Anticommuting sets for a compass model in a field on a strip of three triangles

Each site has a spin ½ with Pauli matrices X, Y, Z, and a string is a product of these. Enclose the lowest eigenvalue E₀ of
  (a) H = −3X₁X₂ − 3Y₁Y₃ − 3Z₂Z₃ − 3Y₂Y₄ − 3X₃X₄ − 3X₃X₅ − 3Z₄Z₅ − 2Y₁ − 2Y₂ − 2Y₃ − 2Y₄ − 2Y₅
  (b) H = −2Z₁Z₂ − 2X₁X₃ − 2Y₂Y₃ − 2X₂X₄ − 2Y₃Y₄ − 2Z₃Z₅ − 2X₄X₅ − Z₁ − Z₂ − Z₃ − Z₄ − Z₅

Bounds are rounded outwards (lower ones down, upper ones up). Percentages come from the rounded numbers as printed.

(a) Giving each term its own lowest eigenvalue, E₀ ≥ −31. These terms anticommute:
  X₁X₂ with Y₁Y₃, Z₂Z₃, Y₂Y₄, Y₁, Y₂
  Y₁Y₃ with Z₂Z₃, X₃X₄, X₃X₅
  Z₂Z₃ with Y₂Y₄, X₃X₄, X₃X₅, Y₂, Y₃
  Y₂Y₄ with X₃X₄, Z₄Z₅
  X₃X₄ with Z₄Z₅, Y₃, Y₄
  X₃X₅ with Z₄Z₅, Y₃, Y₅
  Z₄Z₅ with Y₄, Y₅
A sum Σ aP of mutually anticommuting strings squares to Σ a², so it is at least −√(Σ a²). Splitting the terms into such groups,
  −3X₁X₂ − 2Y₂ ≥ −√(9 + 4) = −√13
  −3Z₂Z₃ − 3Y₁Y₃ − 3X₃X₅ ≥ −√(9 + 9 + 9) = −3√3
  −3X₃X₄ − 3Y₂Y₄ − 3Z₄Z₅ ≥ −√(9 + 9 + 9) = −3√3
  −2Y₁ − 2Y₃ − 2Y₄ − 2Y₅ ≥ −8 (term by term)
and E₀ ≥ −8 − 6√3 − √13 ≥ −21.9979.

Putting a = ⟨P⟩ gives Σ⟨P⟩² ≤ 1 on any such set. These inequalities can be added with weights, even where the sets overlap. The weighted sets
  3 × {X₁X₂, Y₁}
  3 × {X₁X₂, Z₂Z₃, Y₂}
  2 × {X₁X₂, Y₁Y₃, Z₂Z₃}
  3 × {Z₂Z₃, X₃X₅, Y₃}
  2 × {Y₁Y₃, Z₂Z₃, X₃X₅}
  3 × {X₃X₄, Z₄Z₅, Y₄}
  5 × {Y₂Y₄, X₃X₄, Z₄Z₅}
  3 × {X₃X₅, Z₄Z₅, Y₅}
add up to 8⟨X₁X₂⟩² + 4⟨Y₁Y₃⟩² + 10⟨Z₂Z₃⟩² + 5⟨Y₂Y₄⟩² + 8⟨X₃X₄⟩² + 8⟨X₃X₅⟩² + 11⟨Z₄Z₅⟩² + 3⟨Y₁⟩² + 3⟨Y₂⟩² + 3⟨Y₃⟩² + 3⟨Y₄⟩² + 3⟨Y₅⟩² ≤ 24. By Cauchy–Schwarz, with each squared coupling divided by its coefficient in that sum,
  ⟨H⟩² ≤ 24·(9/8 + 9/4 + 9/10 + 9/5 + 9/8 + 9/8 + 9/11 + 4/3 + 4/3 + 4/3 + 4/3 + 4/3) = 20869/55,
so E₀ ≥ −19.4792.

For an upper bound, start from the state with Y₁ = Y₂ = Y₃ = Y₄ = Y₅ = 1. With c = cos θ and s = sin θ, U = exp(iθG/2) has U†PU = cP + i·sPG if P anticommutes with G. Apply U in turn for
  G = Z₃X₅, c₁ = 12/13, s₁ = 5/13
  G = Z₃X₄, c₂ = 12/13, s₂ = 5/13
  G = Z₁X₂, c₃ = 24/25, s₃ = 7/25
  G = X₂Z₃, c₄ = 24/25, s₄ = −7/25
Only products of the fixed strings have nonzero means in the starting state, so ⟨X₁X₂⟩ = s₃ = 7/25, ⟨Y₁Y₃⟩ = c₁c₂c₃c₄ = 82944/105625, ⟨Z₂Z₃⟩ = −c₃s₄ = 168/625, ⟨Y₂Y₄⟩ = c₂c₃c₄ = 6912/8125, ⟨X₃X₄⟩ = c₁s₂c₄ = 288/845, ⟨X₃X₅⟩ = s₁c₂c₄ = 288/845, ⟨Z₄Z₅⟩ = s₁s₂ = 25/169, ⟨Y₁⟩ = c₃ = 24/25, ⟨Y₂⟩ = c₃c₄ = 576/625, ⟨Y₃⟩ = c₁c₂c₄ = 3456/4225, ⟨Y₄⟩ = c₂ = 12/13, ⟨Y₅⟩ = c₁ = 12/13. This gives ⟨H⟩ = −3·(7/25) − 3·(82944/105625) − 3·(168/625) − 3·(6912/8125) − 3·(288/845) − 3·(288/845) − 3·(25/169) − 2·(24/25) − 2·(576/625) − 2·(3456/4225) − 2·(12/13) − 2·(12/13) ≤ −18.1345.

Hence −19.4792 ≤ E₀ ≤ −18.1345, a gap of 7.4% of the trial energy's depth below the spectrum's mean (at 0). Numerically (uncertified) E₀ ≈ −18.3115, so the lower bound has 87% of the slack. In the numerical ground state the sets have Σ⟨P⟩² ≈ 0.99, 0.99, 0.82, 0.88, 0.83, 0.99, 0.87, 0.99. Equality in the bound would need, among other things, ⟨X₃X₄⟩ ≈ 0.46, ⟨X₁X₂⟩ ≈ 0.46 and ⟨X₃X₅⟩ ≈ 0.46, where that state has 0.24, 0.30 and 0.33.

(b) Term by term, E₀ ≥ −19. These terms anticommute:
  Z₁Z₂ with X₁X₃, Y₂Y₃, X₂X₄
  X₁X₃ with Y₂Y₃, Y₃Y₄, Z₃Z₅, Z₁, Z₃
  Y₂Y₃ with X₂X₄, Z₃Z₅, Z₂, Z₃
  X₂X₄ with Y₃Y₄, Z₂, Z₄
  Y₃Y₄ with Z₃Z₅, X₄X₅, Z₃, Z₄
  Z₃Z₅ with X₄X₅
  X₄X₅ with Z₄, Z₅
Grouping the terms,
  −2Z₁Z₂ − 2X₁X₃ − 2Y₂Y₃ ≥ −√(4 + 4 + 4) = −2√3
  −2X₂X₄ − Z₄ ≥ −√(4 + 1) = −√5
  −2Y₃Y₄ − 2X₄X₅ − 2Z₃Z₅ ≥ −√(4 + 4 + 4) = −2√3
  −Z₁ − Z₂ − Z₃ − Z₅ ≥ −4 (term by term)
and E₀ ≥ −4 − 4√3 − √5 ≥ −13.1643.

The weighted sets
  2 × {X₁X₃, Z₁}
  2 × {Z₁Z₂, X₁X₃, Y₂Y₃}
  1 × {X₁X₃, Y₂Y₃, Z₃}
  2 × {Z₁Z₂, Y₂Y₃, X₂X₄}
  2 × {Y₂Y₃, X₂X₄, Z₂}
  1 × {X₁X₃, Y₃Y₄, Z₃}
  2 × {X₂X₄, Y₃Y₄, Z₄}
  2 × {X₄X₅, Z₅}
  4 × {Y₃Y₄, Z₃Z₅, X₄X₅}
add up to 4⟨Z₁Z₂⟩² + 6⟨X₁X₃⟩² + 7⟨Y₂Y₃⟩² + 6⟨X₂X₄⟩² + 7⟨Y₃Y₄⟩² + 4⟨Z₃Z₅⟩² + 6⟨X₄X₅⟩² + 2⟨Z₁⟩² + 2⟨Z₂⟩² + 2⟨Z₃⟩² + 2⟨Z₄⟩² + 2⟨Z₅⟩² ≤ 18. By Cauchy–Schwarz,
  ⟨H⟩² ≤ 18·(4/4 + 4/6 + 4/7 + 4/6 + 4/7 + 4/4 + 4/6 + 1/2 + 1/2 + 1/2 + 1/2 + 1/2) = 963/7,
so E₀ ≥ −11.7291.

For an upper bound, start from the state with Z₁ = Z₂ = Z₃ = Z₄ = Z₅ = 1. Apply U in turn for
  G = Y₂X₄, c₁ = 15/17, s₁ = −8/17
  G = X₄Y₅, c₂ = 15/17, s₂ = −8/17
  G = Y₁X₃, c₃ = 12/13, s₃ = −5/13
  G = Y₃X₄, c₄ = 12/13, s₄ = 5/13
Then ⟨Z₁Z₂⟩ = c₁c₃ = 180/221, ⟨X₁X₃⟩ = −s₃c₄ = 60/169, ⟨Y₂Y₃⟩ = 0, ⟨X₂X₄⟩ = −s₁ = 8/17, ⟨Y₃Y₄⟩ = c₁c₂s₄ = 1125/3757, ⟨Z₃Z₅⟩ = c₂c₃c₄ = 2160/2873, ⟨X₄X₅⟩ = −s₂ = 8/17, ⟨Z₁⟩ = c₃ = 12/13, ⟨Z₂⟩ = c₁ = 15/17, ⟨Z₃⟩ = c₃c₄ = 144/169, ⟨Z₄⟩ = c₁c₂c₄ = 2700/3757, ⟨Z₅⟩ = c₂ = 15/17. This gives ⟨H⟩ = −2·(180/221) − 2·(60/169) − 2·(8/17) − 2·(1125/3757) − 2·(2160/2873) − 2·(8/17) − 12/13 − 15/17 − 144/169 − 2700/3757 − 15/17 ≤ −10.5824.

Hence −11.7291 ≤ E₀ ≤ −10.5824, a gap of 11% of the trial energy's depth below the spectrum's mean (at 0). Numerically E₀ ≈ −10.8654, so the lower bound has 75% of the slack. In the ground state the sets have Σ⟨P⟩² ≈ 0.99, 0.89, 0.83, 0.92, 0.98, 0.87, 0.81, 0.98, 0.84. Equality in the bound would need, among other things, ⟨Y₂Y₃⟩ ≈ 0.44, ⟨X₁X₃⟩ ≈ 0.51 and ⟨X₂X₄⟩ ≈ 0.51, where that state has 0.25, 0.32 and 0.37.